Certified correlations of a spin-½ Heisenberg strip with four sites, one square and two pentagons per cell

Each cell n ∈ ℤ has spins aₙ, bₙ, cₙ and dₙ of length ½ (ħ = 1), and

H = Σₙ [aₙ·bₙ + aₙ·cₙ + cₙ·aₙ₊₁ + aₙ·dₙ + bₙ·aₙ₊₁ + dₙ·bₙ₊₁].

Bound the mean of O = bₙ·aₙ₊₁, averaged over n, in every ground state, and then other correlations.

Bounds, including those on probabilities, are rounded outwards (lower ones down, upper ones up). Widths and probabilities come from the printed bounds.

The spectrum of O runs from −0.75 to 0.25. A matrix-product state of bond dimension χ = 48 has energy at most U = −1.9143 per cell. A ground state of H is a trial state for H + tΣₙO, so if that operator's energy is at least L(t), then t⟨O⟩ ≥ L(t) − U.

For t = 2, that operator is the sum of the translates of

K = a₂·b₂ + a₂·c₂ + 0.9 c₁·a₂ + 0.1 c₂·a₃ + a₂·d₂ + 1.9 b₁·a₂ + 1.1 b₂·a₃ + d₁·b₂.

The lowest sectors of K begin at −2.775 for total spin 0, −3.1064 for 1 and −2.953 for 2. So ⟨O⟩ ≥ (−3.107 + 1.9143)/2 ≥ −0.597.

For t = −1, take

K = a₂·b₂ + a₂·c₂ + c₁·a₂ + a₂·d₂ + d₁·b₂.

The cluster also holds b₁, which this operator leaves free but the sectors count. The sectors of K begin at −2.097 for total spin ½, −2.097 for 3/2, −1.293 for 5/2 and 1.25 for 7/2. The lowest is a root of 64λ³ + 144λ² − 20λ − 85. So ⟨O⟩ ≤ (−2.097 + 1.9143)/(−1) ≤ 0.183.

Averaged over translations, any state's density matrix on the consecutive sites d₁, a₂, b₂, c₂, d₂, a₃, b₃, c₃, d₃, a₄, b₄ (written d₁…b₄) has equal marginals on its first and last seven spins. Minimizing the energy over all such matrices, at round values of t picked with hindsight from the optimization below, gives:

t | L(t) | ⟨O⟩
−1 | −1.791 | ≤ −0.123
−0.5 | −1.833 | ≤ −0.162
−0.2 | −1.9026 | ≤ −0.058
0.5 | −2.138 | ≥ −0.448
1 | −2.354 | ≥ −0.440
2 | −2.873 | ≥ −0.480

With t optimized for each side, and shown rounded, the interval closes as follows. Each row rests on separate certificates, which are not printed. Widths are fractions of the operator's spectral range.

best cluster tried of each length, by L(0) | L(0) | best t (lower, upper) | ⟨O⟩ | width | time
d₁…a₃ | −2.367 | 7.6, −3.2 | −0.741 to 0.190 | 93% | 0.06 s
b₁…d₂ | −2.114 | 2.1, −1.15 | −0.679 to 0.007 | 69% | 0.06 s
b₁…a₃ | −2.045 | 1.26, −1.092 | −0.486 to 0.005 | 49% | 0.09 s
d₁…d₃ | −2.002 | 1.13, −0.7507 | −0.463 to −0.108 | 36% | 0.2 s
d₁…a₄ | −1.983 | 0.996, −0.69 | −0.451 to −0.145 | 31% | 0.5 s
d₁…b₄ | −1.961 | 0.783, −0.577 | −0.436 to −0.165 | 27% | 2 s

Without any U, d₁…b₄ allows −0.75 to 0.25; with U = −1.137 (χ = 1), −0.728 to 0.25; with U = −1.483 (χ = 2), −0.662 to 0.187; with U = −1.806 (χ = 4), −0.530 to −0.017; with U = −1.883 (χ = 8), −0.471 to −0.115.

The same method bounds other means. The last two columns, from the density matrix that gives L(0) and from the trial state, are uncertified.

operator | spectral range | proved on d₁…b₄ | width | at L(0) | trial state
aₙ·bₙ | 1 | −0.320 to −0.042 | 28% | −0.174 | −0.191
aₙ·cₙ | 1 | −0.602 to −0.106 | 50% | −0.396 | −0.475
cₙ·aₙ₊₁ | 1 | −0.580 to −0.098 | 48% | −0.305 | −0.252
aₙ·dₙ | 1 | −0.401 to −0.021 | 38% | −0.227 | −0.151
bₙ·aₙ₊₁ | 1 | −0.436 to −0.165 | 27% | −0.310 | −0.280
dₙ·bₙ₊₁ | 1 | −0.665 to −0.387 | 28% | −0.548 | −0.566
bₙ·cₙ | 1 | 0.045 to 0.243 | 20% | 0.176 | 0.166
cₙ·dₙ | 1 | −0.185 to 0.199 | 38% | 0.066 | 0.071
dₙ·aₙ₊₁ | 1 | −0.040 to 0.169 | 21% | 0.074 | 0.096

These averages over n have consequences. The spins dₙ and bₙ₊₁ are entangled for at least some n, as −0.387 < −0.25, the limit for separable states, and form a singlet with mean probability 63.7 to 91.5%. The signs of ⟨cₙ·dₙ⟩ and ⟨dₙ·aₙ₊₁⟩ stay open.